Exactly solvable pieces for the spin-2 Heisenberg model on the bilayer square lattice, J = (1, 1)

Spins 2 sit on the infinite bilayer square lattice. Its 2D cell has two sites (A1, A2), and A1(1,0) is A1 shifted by (1,0) cells. Each cell's five bonds form two symmetry classes:
class 1, J₁ = 1: A1–A1(1,0), A1–A1(0,1), A2–A2(1,0), A2–A2(0,1) (in a layer, making separate nets)
class 2, J₂ = 1: A1–A2 (rungs, making dimers)
H = Σ J Sᵢ·Sⱼ counts each bond once, with ħ = 1. Bound the ground-state energy per site, e.

Decimal bounds are rounded outwards (lower ones down, upper ones up). Gaps and percentages come from the printed numbers.

Let cₖ be the mean of ⟨S·S⟩ over class k. The classes have 2 and 1/2 bonds per site, so e = 2c₁ + (1/2)c₂. An operator inequality on a small piece, averaged over its symmetry copies, constrains c₁ and c₂ in any state. Minimizing e under such constraints gives a lower bound. A piece's sites are numbered as listed, and a sum of spins shares its letter with its quantum number.

Single bonds allow −6 ≤ c₁, c₂ ≤ 4, so e ≥ −15, with the optimum c = (−6, −6).

Stars.
(a) On the five-arm star {A1, A2, A1(1,0), A1(−1,0), A1(0,1), A1(0,−1)}, K = S₂+…+S₆ and T = S₁+K give S₁·K = (1/2)T(T+1) − (1/2)K(K+1) − 3, with minimum −22 at (K, T) = (10, 8) (next −20 at (9, 7), then −18 at (8, 6)). Its bonds 1–3, 1–4, 1–5, 1–6 (class 1) and 1–2 (class 2) give 4c₁ + c₂ ≥ −22, which the last optimum's −30 violates.
By (a), e = (1/2)(4c₁ + c₂) ≥ −11, now at c = (−4, −6).

Complete multipartite pieces.
(b) On the square {A1, A2(1,0), A2, A1(1,0)} (opposite corners first), K = S₁+S₂, L = S₃+S₄ and T = K+L give K·L = (1/2)T(T+1) − (1/2)L(L+1) − (1/2)K(K+1), with minimum −20 at (K, L, T) = (4, 4, 0) (next −19 at (4, 4, 1)). Its bonds 1–4, 2–3 (class 1) and 1–3, 2–4 (class 2) give 2c₁ + 2c₂ ≥ −20, which the last optimum's −20 just meets.
They gain nothing, as c = (−4, −6) still satisfies both inequalities kept for these pieces. The other is 4c₁ ≥ −20, from equal weights on the square {A1, A1(1,1), A1(1,0), A1(0,1)} (opposite corners first).

Trial states give upper bounds.
Put A2 down and A1 up, reversing with each step along the first or second axis. Then 4 of 4 and 1 of 1 bonds are antiparallel, so c = (−4, −4) and e ≤ −10.
On each antiparallel bond, with i up and j down, now apply exp(−2iθ SˣᵢSʸⱼ), and write s = sin θ, u = cos θ. These gates commute, and a partner of spin S shortens a site's mean spin by u^(2S). Summing 2S over a site's partners gives m = 20. With g = uᵐ⁻¹, a gated bond's ⟨S·S⟩ is multiplied by gᵢgⱼ + s(gᵢ + gⱼ):
  c₁ = −4u³⁸ − 8su¹⁹
  c₂ = −4u³⁸ − 8su¹⁹
At s = 0.05, c ≈ (−4.2048, −4.2048) and e ≤ −10.5120.

Each row keeps the pieces above it, except in the last column. Gaps run from the exact fractions above to the −10.5120 of the gated state, relative to its magnitude.
pieces added | inequalities kept for these pieces (the strongest for each left side) | e ≥ | gap | e ≥ from these and single bonds
single bonds | 4 | −15.0000 | 43% | −15.0000
stars | 5 | −11.0000 | 4.6% | −11.0000
complete multipartite pieces | 2 | −11.0000 | 4.6% | −12.5000
The last column also rests on:
  for complete multipartite pieces, e = (1/4)(2c₁ + 2c₂) + (3/8)(4c₁) ≥ −5 − 15/2 = −25/2
Of the inequalities kept in all rows together, four aren't printed above, as no bound in the table needs them.

So −11.0000 ≤ e ≤ −10.5120. With e ≤ −10.5120, single bonds and the lettered inequalities force c₁ ≤ −3.756; c₂ ≤ 2.976.

Varying J₂ alone also uses:
  4c₁ ≥ −18, from equal weights on the four-arm star {A1, A1(1,0), A1(−1,0), A1(0,1), A1(0,−1)}
The bound is then a broken line:
J₂ | optimal c | e ≥
0 to 1 | (−9/2, −4) | −9 − 2J₂
1 to 2 | (−4, −6) | −8 − 3J₂